Three-photon Rabi model with a Kerr term: can a converged truncation be trusted?

A doublet (σz = ±1, σ₊ = σ₋† = |↑⟩⟨↓|) couples to an untruncated oscillator a. In units of a's quantum,
H = a†a + 0.5σz + 0.015a†²a² + 0.1(a³ + a†³)(σ₊ + σ₋).
Among the states that H connects to |0,↓⟩ (no quanta), the lowest level seems to settle when a few are kept. Is that plateau the sector's ground energy?

Bounds are rounded outwards (lower ones down, upper ones up). Gaps and percentages come from the printed numbers, and the percentage for the plateau is rounded up.

a³σ₊ annihilates |0,↓⟩, and a†³σ₊ and a†³σ₋ alternately generate |0,↓⟩, |3,↑⟩, |6,↓⟩, |9,↑⟩, |12,↓⟩, …. In this chain d(n) = ⟨n|H|n⟩ and β(n) = ⟨n−1|H|n⟩², counting sites from 0.
|6j,↓⟩: d(2j) = 6j − 0.5 + 0.015(6j)(6j−1) = 0.54j² + 5.91j − 0.5, β(2j) = 0.01(6j)(6j−1)(6j−2).
|6j+3,↑⟩: d(2j+1) = (6j+3) + 0.5 + 0.015(6j+3)(6j+2) = 0.54j² + 6.45j + 3.59, β(2j+1) = 0.01(6j+3)(6j+2)(6j+1).
Thus d = −0.5, 3.59, 5.95, 10.58, 13.48, 18.65, 22.09, 27.8, … and β = 0, 0.06, 1.2, 5.04, 13.2, 27.3, 48.96, 79.8, ….

Cut after sites 1, 2, 3, 4, 6 and 8, the chain gives the upper bounds −0.51461768, −0.51530728, −0.51536203, −0.51536756, −0.51536836 and −0.51536838.

Further along, a flat wave of alternating sign has about this energy:
n | (d(n) + d(n+1))/2 | β(n+1) | β(n+2) | mean d minus both √β
2 | 8.265 | 5.04 | 13.2 | 2.39
4 | 16.065 | 27.3 | 48.96 | 3.84
10 | 45.945 | 327.36 | 428.4 | 7.15
20 | 117.345 | 2382.66 | 2745.6 | 16.1
40 | 341.145 | 18157.26 | 19530 | 66.6
100 | 1660.545 | 275433.06 | 283723.2 | 603
200 | 6019.545 | 2181666.06 | 2214445.2 | 3054
400 | 22837.545 | 17366532.06 | 17496889.2 | 14487

For any weight q > 0, a link can lower the energy by at most qψ(n)² + (β/q)ψ(n−1)², by a completed square. So H ≥ diag R, with R(n) = d(n) − q(n) − β(n+1)/q(n+1) and q(0) = 0. The weights q(2j) = 0.0125(6j)(6j−1) and q(2j+1) = 0.0125(6j+3)(6j+2) give
R(2j) = 0.54j² + 5.91j − 0.5 − 0.0125(6j)(6j−1) − 0.8(6j+1) = 0.09j² + 1.185j − 1.3,
R(2j+1) = 0.54j² + 6.45j + 3.59 − 0.0125(6j+3)(6j+2) − 0.8(6j+4) = 0.09j² + 1.275j + 0.315.
So the lowest energy is E ≥ R(0) = −1.3.

Now keep up to 8 sites exact. Beyond site 7, R(n) ≥ R(8) = 4.88 ≥ x = −0.51538, so there the pivots of H − x, eliminated inwards by p(n) = d(n) − x − β(n+1)/p(n+1), are at least q(n). From q(8) = 6.9, rounding down:
p(7): 28.31538 − 121.44/6.9 → 10.71538
p(6): 22.60538 − 79.8/10.71538 → 15.15814
p(5): 19.16538 − 48.96/15.15814 → 15.93543
p(4): 13.99538 − 27.3/15.93543 → 12.28221
p(3): 11.09538 − 13.2/12.28221 → 10.02065
p(2): 6.46538 − 5.04/10.02065 → 5.96241
p(1): 4.10538 − 1.2/5.96241 → 3.90411
p(0): 0.01538 − 0.06/3.90411 → 0.00001
All are positive, so E ≥ −0.51538. Each row below is a separate certificate, whose pivots keep more digits than the worked ones. With S = d(0) − E ≈ 0.0154:
last site kept | lower (pivots) | upper (chain cut there) | gap/S | time
1 | −0.563 | −0.514 | 3.2 | 4 ms
2 | −0.5220 | −0.5153 | 0.44 | 4 ms
3 | −0.51556 | −0.51536 | 0.013 | 6 ms
4 | −0.515393 | −0.515367 | 0.0017 | 6 ms
6 | −0.51536871 | −0.51536836 | 2.3e-5 | 4 ms
7 | −0.515368430 | −0.515368384 | 3.0e-6 | 8 ms

So the plateau is the lowest level, to within 0.0004% of S. The last trial state peaks on site 0, |0,↓⟩, with ⟨a†a⟩ ≈ 0.0126 and ⟨σz⟩ ≈ −0.992 (uncertified). The first bound is short by 5095% of S.